Testing whether energies add for a quadratic-plus-quartic potential on the half-line

(a) A particle on the half-line x > 0, with ψ(0) = 0, has H = −d²/dx² + V with V = x⁴ − x²/2 (ħ²/2m = 1). E₀ is its lowest energy. Writing ψ = xf(x) makes f a radial function in 3 dimensions, with ∇²f = f″ + 2f′/x and weight x². Let e₁ and e₂ be the corresponding energies with V replaced by V₁ = x⁴/2 − x²/2 and by V₂ = x⁴/2. Prove or refute the claim E₀ ≥ e₁ + e₂.
(b) As in (a), with V = x⁴ − 2x² and V₁ = x⁴/2 − 2x².
(c) As in (a), with V = x⁴ − 4x² and V₁ = x⁴/2 − 4x².

Bounds are rounded outwards (lower ones down, upper ones up). Percentages and bounds on e₁ + e₂ come from the rounded numbers as printed.

(a) Adding the two Hamiltonians counts the kinetic energy twice, so the claim is not automatic. For real W(x), integrating ‖f′ + Wf‖² by parts gives H = A†A + U, with A = d/dx + W and U = V + div W − W², where div W = W′ + 2W/x (it is enough to treat f that vanish near x = 0). As A†A ≥ 0, H ≥ inf U, and a number lies under U if the difference can be written with no negative term.

For V₁. With W = ax, U = x⁴/2 − (a² + 1/2)x² + 3a, and inf U is largest near a = 1.00. For W = x,
  div W = 3 and W² = x²
  U = x⁴/2 − 3x²/2 + 3
  U − 15/8 = x⁴/2 − 3x²/2 + 9/8 = (1/2)(x² − 3/2)² ≥ 0
so e₁ ≥ 15/8 > 1.87.

For V₂. With W = ax, U = x⁴/2 − a²x² + 3a, and inf U is largest near a = 1.15. For W = x,
  div W = 3 and W² = x²
  U = x⁴/2 − x² + 3
  U − 5/2 = x⁴/2 − x² + 1/2 = (1/2)(x² − 1)² ≥ 0
so e₂ ≥ 5/2 = 2.5.

For V. The state f = e^(−ax²/2) has ⟨xⁿ⁺²⟩/⟨xⁿ⟩ = (n + 3)/(2a), and kinetic energy 3a/2. So ⟨H⟩ = 3a/2 + 15/(4a²) − 3/(4a), which has a minimum near a = 1.61, and a = 3/2 gives E₀ ≤ 9/4 + 5/3 − 1/2 = 41/12 < 3.42.

So E₀ ≤ 3.42 < 4.37 ≤ e₁ + e₂, and the claim is false. Numerically (uncertified) e₁ ≈ 2.417, e₂ ≈ 3.016 and E₀ ≈ 3.334, so the sum is off by 62% of the zero-point energy (3.40).

(b) For V₁. With W = ax², U = (1/2 − a²)x⁴ − 2x² + 4ax, and inf U is largest near a = 0.479. For W = x²/2,
  div W = 2x and W² = x⁴/4
  U = x⁴/4 − 2x² + 2x
  U + 1/3 = x⁴/4 − 2x² + 2x + 1/3 = x(x − 5/3)²(x/4 + 5/6) + (1/12)(x − 2)² + x/54 ≥ 0
so e₁ ≥ −1/3 > −0.34.

For V₂. With W = ax, U = x⁴/2 − a²x² + 3a, and inf U is largest near a = 1.15. For W = 5x/4,
  div W = 15/4 and W² = 25x²/16
  U = x⁴/2 − 25x²/16 + 15/4
  U − 5/2 = x⁴/2 − 25x²/16 + 5/4 = (1/2)(x² − 25/16)² + 15/512 ≥ 0
so e₂ ≥ 5/2 = 2.5.

For V. The state f = e^(−ax²/2) has ⟨xⁿ⁺²⟩/⟨xⁿ⟩ = (n + 3)/(2a), and kinetic energy 3a/2. So ⟨H⟩ = 3a/2 + 15/(4a²) − 3/a, which has a minimum near a = 1.33, and a = 3/2 gives E₀ ≤ 9/4 + 5/3 − 2 = 23/12 < 1.92.

So E₀ ≤ 1.92 < 2.16 ≤ e₁ + e₂, and the claim is false. Numerically (uncertified) e₁ ≈ 0.093, e₂ ≈ 3.016 and E₀ ≈ 1.713, so the sum is off by 52% of the zero-point energy (2.71).

(c) For V₁. Take f = φ = x⁴ e^(−3x²/4), so that f′/φ = 4/x − 3x/2. Averaging over the normalized φ², ⟨xⁿ⁺²⟩/⟨xⁿ⟩ = (n + 11)/3, so ⟨1/x²⟩ = 1/3, ⟨x²⟩ = 11/3 and ⟨x⁴⟩ = 143/9. Then
  kinetic = ⟨9x²/4 − 12 + 16/x²⟩ = 33/4 − 12 + 16/3 = 19/12
  potential = ⟨x⁴/2 − 4x²⟩ = 143/18 − 44/3 = −121/18
and e₁ ≤ 19/12 − 121/18 = −185/36 < −5.13.

For V₂. The state f = e^(−ax²/2) has ⟨xⁿ⁺²⟩/⟨xⁿ⟩ = (n + 3)/(2a), and kinetic energy 3a/2. So ⟨H⟩ = 3a/2 + 15/(8a²), which has a minimum near a = 1.36, and a = 3/2 gives e₂ ≤ 9/4 + 5/6 = 37/12 < 3.09.

For V. With W = bx² + ax, U = (1 − b²)x⁴ − 2abx³ − (a² + 4)x² + 4bx + 3a, and inf U is largest near a = −0.544 and b = 0.906. For W = 4x²/5 − 2x/5,
  div W = 16x/5 − 6/5 and W² = 16x⁴/25 − 16x³/25 + 4x²/25
  U = 9x⁴/25 + 16x³/25 − 104x²/25 + 16x/5 − 6/5
  U + 9/5 = (x − 3/2)²(9x²/25 + 43x/25 + 71/900) + (1/9)(x − 39/20)² ≥ 0
so E₀ ≥ −9/5 = −1.8.

So e₁ + e₂ ≤ −2.04 < −1.80 ≤ E₀, and the claim is true here. Numerically (uncertified) e₁ ≈ −5.303, e₂ ≈ 3.016 and E₀ ≈ −1.248, so the sum is off by 38% of the zero-point energy (2.75).